A moment hierarchy for spins 2 on an octahedron with a bridging site beside each edge

All 18 sites have spin s = 2. H = Σ J Sᵢ·Sⱼ over 36 bonds:
J = 4 on 1–7, 1–8, 1–9, 1–10, 2–7, 2–11, 2–12, 2–13, 3–8, 3–11, 3–14, 3–15, 4–9, 4–14, 4–16, 4–17, 5–10, 5–12, 5–16, 5–18, 6–13, 6–15, 6–17, 6–18
J = 1 on 1–2, 1–3, 1–4, 1–5, 2–3, 2–5, 2–6, 3–4, 3–6, 4–5, 4–6, 5–6
It has 3.8×10¹² states and 48 site symmetries. Enclose its ground-state energy E₀.

Bounds are rounded outwards (lower ones down, upper ones up). Gaps and percentages come from the printed bounds.

Luttinger–Tisza. As a matrix, J + diag(μ) ⪰ 0 for μ = 12 on {1…6} and 8 on {7…18}. Then H + ½Σ μSᵢ² is a sum of squares, and E₀ ≥ −½Σ μ s(s+1) = −½(6×12×6 + 12×8×6) ≥ −504.00. With s² instead, unentangled states have ⟨H⟩ ≥ −336.00.

Or split H into solvable pieces and their symmetry images, and add up the minima. S(A) sums the spins on the sites A:
  3 S₁·S(7,8,9,10) ≥ −3×2×(8 + 1) = −54 [6 images]
  0.5 S(1,2,7)² ≥ 0 [12 images]
Pairs in several pieces get their full J: 3 + 1 = 4 on 1–7 (and pairs equivalent by symmetry). Subtract the squares' s(s+1) terms, 18×6 = 108. So E₀ ≥ −6×54 − 108 = −432. Luttinger–Tisza's optimum would make 3 S₁·S(7,8,9,10) ≈ −72, below its minimum.

Matrix-product states of spin 12 keeping 10, 30, 100 and 300 multiplets (29 s) certify E₀ ≤ −378.52, −382.64, −383.41 and −383.446. From below, minimize ⟨H⟩ over moments that obey ⟨O†O⟩ ≥ 0 for O in a growing span of operators, and two commutator conditions that any ground state meets. Quadratics are Sᵢ·Sⱼ, Sᵢ×Sⱼ and the symmetric traceless tensors SᵢᵃSⱼᵇ (also with i = j). Gaps are relative to the best trial energy, −383.446:
  the identity and the 18 spins, which is Luttinger–Tisza with the best μ (9 moments, <0.1 s): E₀ ≥ −504.00, gap 31%
  + quadratics on the 36 bonds (86 moments, 0.1 s): E₀ ≥ −391.89, gap 2.2%
  + quadratics on 123 pairs within distance 2 (322 moments, 0.5 s): E₀ ≥ −385.10, gap 0.43%
  + quadratics on all 153 pairs (339 moments, 0.7 s): E₀ ≥ −384.52, gap 0.28%
  + ⟨[H, Sᵢ·Sⱼ×Sₖ]⟩ = 0 (339 moments, 0.5 s): E₀ ≥ −384.50, gap 0.27%
  + ⟨[O†, [H, O]]⟩ ≥ 0 (339 moments, 2 s): E₀ ≥ −384.31, gap 0.23%
  + Sᵢ(Sⱼ·Sₖ) and Sᵢ·Sⱼ×Sₖ on connected sites (2226 moments, 17 s): E₀ ≥ −383.500, gap 0.014%
So −21.3056 ≤ E₀/18 ≤ −21.3025. Entanglement gains at least −336 + 383.446 = 47.446, and the enclosure's width, 0.054, is 0.11% of that.

The quadratics gain 119.48 in reaching −384.52. That bound falls to −394.44 (8% of the gain lost) without Sᵢ·Sⱼ, falls to −457.68 (61% of the gain lost) without Sᵢ×Sⱼ and barely changes without the tensors.

Uncertified mean ⟨Sᵢ·Sⱼ⟩ in the last relaxation (trial state in brackets), for 147 of the 153 pairs:
  distance 1: 3.25 (3.26) on 12 pairs like 1–2, −4.40 (−4.40) on 24 pairs like 1–7
  distance 2: 2.98 (2.98) on 3 pairs like 1–6, −3.32 (−3.32) on 24 pairs like 1–11, −3.25 (−3.25) on 24 pairs like 1–13, 3.75 (3.75) on 24 pairs like 7–8, 3.73 (3.73) on 12 pairs like 7–9
  distance 3: 3.49 (3.49) on 24 pairs like 7–14
The pieces' gap of 13% arises as the trial state's unrounded correlations give 3 S₁·S(7,8,9,10) ≈ −52.8 against −54 and 0.5 S(1,2,7)² ≈ 3.5 against 0.

With ⟨H⟩ at most the trial energy, quadratics and commutators certify that in any ground state ⟨Sᵢ·Sⱼ⟩, averaged over the 12 pairs like 1–2, is in [3.08, 3.32], out of [−6, 4]. Likewise 152.5 ≤ S(S+1) ≤ 158.3, so the total spin is 12.